A ground-state bootstrap for a spin-½ chain with XIZ, XXX and ZXX terms

Each site n ∈ ℤ has a spin ½, with Pauli matrices Xₙ, Yₙ, Zₙ, and

H = Σₙ [XₙZₙ₊₂ + 1.5 XₙXₙ₊₁Xₙ₊₂ − ZₙXₙ₊₁Xₙ₊₂].

Without a trial state, bound ⟨XₙXₙ₊₁Xₙ₊₂⟩ and the energy per site, e, in every translation-invariant ground state.

Bounds are rounded outwards (lower ones down, upper ones up). Widths and percentages come from the printed bounds.

A ground state is stationary and no local operator A can lower its energy, so ⟨[H, A]⟩ = 0 and ⟨A†[H, A]⟩ ≥ 0. Here

[H, Xₙ] = 2i(Xₙ₋₂Yₙ − YₙXₙ₊₁Xₙ₊₂),
[H, Yₙ] = 2i(−Xₙ₋₂Xₙ + ZₙZₙ₊₂ + 1.5Xₙ₋₂Xₙ₋₁Zₙ − Zₙ₋₂Xₙ₋₁Zₙ + 1.5Xₙ₋₁ZₙXₙ₊₁ − Zₙ₋₁ZₙXₙ₊₁ + XₙXₙ₊₁Xₙ₊₂ + 1.5ZₙXₙ₊₁Xₙ₊₂),
[H, Zₙ] = 2i(−YₙZₙ₊₂ − 1.5Xₙ₋₂Xₙ₋₁Yₙ + Zₙ₋₂Xₙ₋₁Yₙ − 1.5Xₙ₋₁YₙXₙ₊₁ + Zₙ₋₁YₙXₙ₊₁ − 1.5YₙXₙ₊₁Xₙ₊₂).

A semidefinite program over locally translation-invariant density matrices on four spins gives only ⟨XₙXₙ₊₁Xₙ₊₂⟩ ≥ −1. Each line adds one equation, or the real part of one inequality, rescaled and with its strings translated to the origin. It was picked for its gain and brevity, from up to 12 violated ones tried at that step. Its value at the previous optimum and the program's new bound follow. Any last steps that gained almost nothing are left out.
- A = Y₁: ⟨2X₁X₃ − 2Z₁Z₃ − 2X₁X₂X₃ − 3X₁X₂Z₃ − 3X₁Z₂X₃ − 3Z₁X₂X₃ + 2Z₁X₂Z₃ + 2Z₁Z₂X₃⟩ = 0 (was 2.00), and now ⟨XₙXₙ₊₁Xₙ₊₂⟩ ≥ −0.975.
- A = X₁Y₂: ⟨3Z₁X₂ + 3X₁Z₃ − 2Z₁Z₃ − 2X₁X₂X₃ + 2X₁Z₂Z₄ + 2X₁Y₃Y₄ + 2X₁X₂X₃X₄ + 3X₁Z₂X₃X₄⟩ = 0 (was 1.32), and now ⟨XₙXₙ₊₁Xₙ₊₂⟩ ≥ −0.942.
- A = X₁ − X₂ − X₁X₂: ⟨2X₁Z₃ + Z₁X₃ + X₁X₂Z₃ − 2Z₁X₂X₃ − X₁Z₃X₄ − X₁Z₂X₃X₄⟩ ≤ 0 (was 0.11), and now ⟨XₙXₙ₊₁Xₙ₊₂⟩ ≥ −0.939.

Starting afresh from ⟨XₙXₙ₊₁Xₙ₊₂⟩ ≤ 1:
- A = Z₁: ⟨2X₁Z₃ + 9X₁X₂X₃ − 4Z₁X₂X₃⟩ ≤ 0 (was 9.00), and now ⟨XₙXₙ₊₁Xₙ₊₂⟩ ≤ 0.382.
- A = Y₁: ⟨2X₁X₃ − 2Z₁Z₃ − 2X₁X₂X₃ − 3X₁X₂Z₃ − 3X₁Z₂X₃ − 3Z₁X₂X₃ + 2Z₁X₂Z₃ + 2Z₁Z₂X₃⟩ = 0 (was −3.14), and now ⟨XₙXₙ₊₁Xₙ₊₂⟩ ≤ 0.355.
- A = 3Z₂ − iY₁Z₂: ⟨6X₁X₃ + 24X₁Z₃ − 6Z₁Z₃ + 93X₁X₂X₃ − 9X₁X₂Z₃ + 9X₁Z₂X₃ − 29Z₁X₂X₃ + 6Z₁X₂Z₃ − 6Z₁Z₂X₃⟩ ≤ 0 (was 8.64), and now ⟨XₙXₙ₊₁Xₙ₊₂⟩ ≤ 0.341.
- A = X₁Y₂: ⟨3Z₁X₂ + 3X₁Z₃ − 2Z₁Z₃ − 2X₁X₂X₃ + 2X₁Z₂Z₄ + 2X₁Y₃Y₄ + 2X₁X₂X₃X₄ + 3X₁Z₂X₃X₄⟩ = 0 (was −2.79), and now ⟨XₙXₙ₊₁Xₙ₊₂⟩ ≤ 0.307.

Starting afresh from e ≤ 1.859:
- A = 3Y₂ − X₁Y₂: ⟨9X₁X₂ + 9X₁X₃ − 21X₁Z₃ − 6Z₁X₃ − 45X₁X₂X₃ + 6X₁X₂Z₃ + 29Z₁X₂X₃ + 6X₁X₂Z₄ + 9X₁X₂X₃X₄ − 6X₁Z₂X₃X₄⟩ ≥ 0 (was −60.24), and now e ≤ 0.923.
- A = Y₂ + 2X₁Y₂: ⟨12X₁X₂ + 12X₁X₃ + 28X₁Z₃ − 8Z₁X₃ + 45X₁X₂X₃ + 8X₁X₂Z₃ − 22Z₁X₂X₃ + 8X₁X₂Z₄ + 12X₁X₂X₃X₄ − 8X₁Z₂X₃X₄⟩ ≤ 0 (was 64.28), and now e ≤ 0.175.
- A = X₁X₂: ⟨X₁Z₃ − Z₁X₂X₃⟩ ≤ 0 (was 0.98), and now e ≤ 0.043.

The state may be averaged over complex conjugation and over the Pauli strings that commute with H, which settles many equations. With the remaining ones that fit the window (for single strings A within it), and the inequalities of all A on k adjacent spins, the bounds are as follows. Widths are those of e, relative to the estimate |e| ≈ 1.88546 from the trial state below.

spins | k | equations | ⟨XₙXₙ₊₁Xₙ₊₂⟩ | e | width / |e| | time
3 | 1 | 1 | −0.996 to 0.439 | −2.501 to 0.248 | 146% | 0.06 s
4 | 2 | 5 | −0.911 to 0.253 | −1.938 to 0.001 | 103% | 0.1 s
5 | 3 | 22 | −0.891 to 0.012 | −1.88717 to −0.661 | 65% | 2 s
6 | 3 | 92 | −0.881 to −0.036 | −1.886 to −0.690 | 63% | 27 s

A matrix-product state of bond dimension 32 has ⟨XₙXₙ₊₁Xₙ₊₂⟩ = −0.8038 and proves e ≤ −1.88546. On five spins:

conditions | ⟨XₙXₙ₊₁Xₙ₊₂⟩
equations only | −0.902 to 1
equations, k = 1 | −0.902 to 0.270
equations, k = 2 | −0.898 to 0.210
equations, k = 3 | −0.891 to 0.012
e ≤ −1.88546 only | −0.826 to −0.771
equations, k = 3, e ≤ −1.88546 | −0.805 to −0.793

The interval from commutators, of width 0.903, is 16 times wider than the one from the trial energy, of width 0.055. On five spins positivity alone gives e ≥ −1.88740, and commutators raise that to −1.88717, closing about 12% of its gap to −1.88546. Without a trial state, the best bounds are −0.881 ≤ ⟨XₙXₙ₊₁Xₙ₊₂⟩ ≤ −0.036 and −1.886 ≤ e ≤ −0.690. They come from the first table's row for six spins. The programs' certificates are not printed.